An octomino in the magnetic field B = 2.5

· ■ ■ ■
■ ■ ■ ·
■ ■ · ·

These unit squares have the origin at the picture's lower left corner. Bound the lowest eigenvalue λ₁ of the continuum (−i∇ − A)², with curl A = B and hard walls.

Bounds, including that on |A|, are rounded outwards (lower ones down, upper ones up). Percentages come from the printed bounds.

The flux is 2.5×8/2π = 3.18 quanta. Take A = B(0.1x − 0.6y + 0.8, 0.4x − 0.1y − 0.6).

hull corner | A/B | squared
(4, 2) | (0, 0.8) | 0.64
(4, 3) | (−0.6, 0.7) | 0.85
(1, 3) | (−0.9, −0.5) | 1.06
(0, 2) | (−0.4, −0.8) | 0.8
(0, 0) | (0.8, −0.6) | 1
(2, 0) | (1, 0.2) | 1.04

So |A| ≤ 1.03B, and by the triangle inequality no √λₙ moves faster than 1.03 per unit of B. If the bound so carried for level n exceeds Ritz value n − 1, Lehmann–Goerisch restores tight lower bounds below n. Each step thus spends at least one level. At B = 0, where Lehmann–Goerisch starts the chain from Liu's bound on a higher level, 3.6484 ≤ λ₁ ≤ 3.6490. Each row carries one bound to the next field, checks it against the Ritz value below it, and encloses λ₁ there.

at the old B | new B | carried bound | Ritz | λ₁
λ₂₂ ≥ 45.66 | 0.1 | (√45.66 − 0.103)² ≥ 44.27 | λ₂₁ ≤ 43.03 | 3.649 to 3.650
λ₂₁ ≥ 42.65 | 0.12 | (√42.65 − 0.0206)² ≥ 42.38 | λ₂₀ ≤ 41.34 | 3.649 to 3.651
λ₁₉ ≥ 40.70 | 0.16 | (√40.70 − 0.0412)² ≥ 40.17 | λ₁₈ ≤ 39.12 | 3.650 to 3.652
λ₁₈ ≥ 38.77 | 0.34 | (√38.77 − 0.1854)² ≥ 36.49 | λ₁₇ ≤ 35.82 | 3.658 to 3.659
λ₁₇ ≥ 35.51 | 0.42 | (√35.51 − 0.0824)² ≥ 34.53 | λ₁₆ ≤ 34.23 | 3.663 to 3.665
λ₁₆ ≥ 33.93 | 0.46 | (√33.93 − 0.0412)² ≥ 33.45 | λ₁₅ ≤ 32.99 | 3.666 to 3.668
λ₁₅ ≥ 32.80 | 0.62 | (√32.80 − 0.1648)² ≥ 30.93 | λ₁₄ ≤ 30.59 | 3.681 to 3.683
λ₁₄ ≥ 30.38 | 0.86 | (√30.38 − 0.2472)² ≥ 27.71 | λ₁₃ ≤ 27.38 | 3.712 to 3.713
λ₁₃ ≥ 27.22 | 0.92 | (√27.22 − 0.0618)² ≥ 26.57 | λ₁₂ ≤ 26.30 | 3.721 to 3.723
λ₁₂ ≥ 26.09 | 1.1 | (√26.09 − 0.1854)² ≥ 24.23 | λ₁₁ ≤ 24.00 | 3.752 to 3.754
λ₁₁ ≥ 23.80 | 1.12 | (√23.80 − 0.0206)² ≥ 23.59 | λ₁₀ ≤ 23.27 | 3.756 to 3.758
λ₁₀ ≥ 23.15 | 1.28 | (√23.15 − 0.1648)² ≥ 21.59 | λ₉ ≤ 21.27 | 3.789 to 3.791
λ₉ ≥ 21.12 | 1.5 | (√21.12 − 0.2266)² ≥ 19.08 | λ₈ ≤ 18.92 | 3.841 to 3.843
λ₈ ≥ 18.88 | 1.82 | (√18.88 − 0.3296)² ≥ 16.12 | λ₇ ≤ 15.97 | 3.931 to 3.933
λ₇ ≥ 15.87 | 1.98 | (√15.87 − 0.1648)² ≥ 14.58 | λ₆ ≤ 14.50 | 3.983 to 3.985
λ₆ ≥ 14.44 | 2.16 | (√14.44 − 0.1854)² ≥ 13.06 | λ₅ ≤ 12.84 | 4.045 to 4.047
λ₅ ≥ 12.77 | 2.32 | (√12.77 − 0.1648)² ≥ 11.61 | λ₄ ≤ 11.45 | 4.105 to 4.107
λ₄ ≥ 11.40 | 2.5 | (√11.40 − 0.1854)² ≥ 10.18 | λ₃ ≤ 8.818 | 4.17775 to 4.17867

After 18 steps with 1236 quintic functions (7.9 s), 4.17775 ≤ λ₁ ≤ 4.17867, a width of 0.17% of the magnetic shift, which is about 4.17867 − 3.6484 = 0.53027. Also 5.731 ≤ λ₂ ≤ 5.733 and 8.809 ≤ λ₃ ≤ 8.818. The Landau bound λ₁ ≥ B reaches 60% of λ₁, and the diamagnetic bound, which is the field-free 3.6484, reaches 87%. Uncertified, the field-free state has the position covariance C ≈ [0.3057, 0.1744; 0.1744, 0.2910], so its shift B² det C/tr C ≈ 0.613 in the best linear gauge is 1.16 times the true one.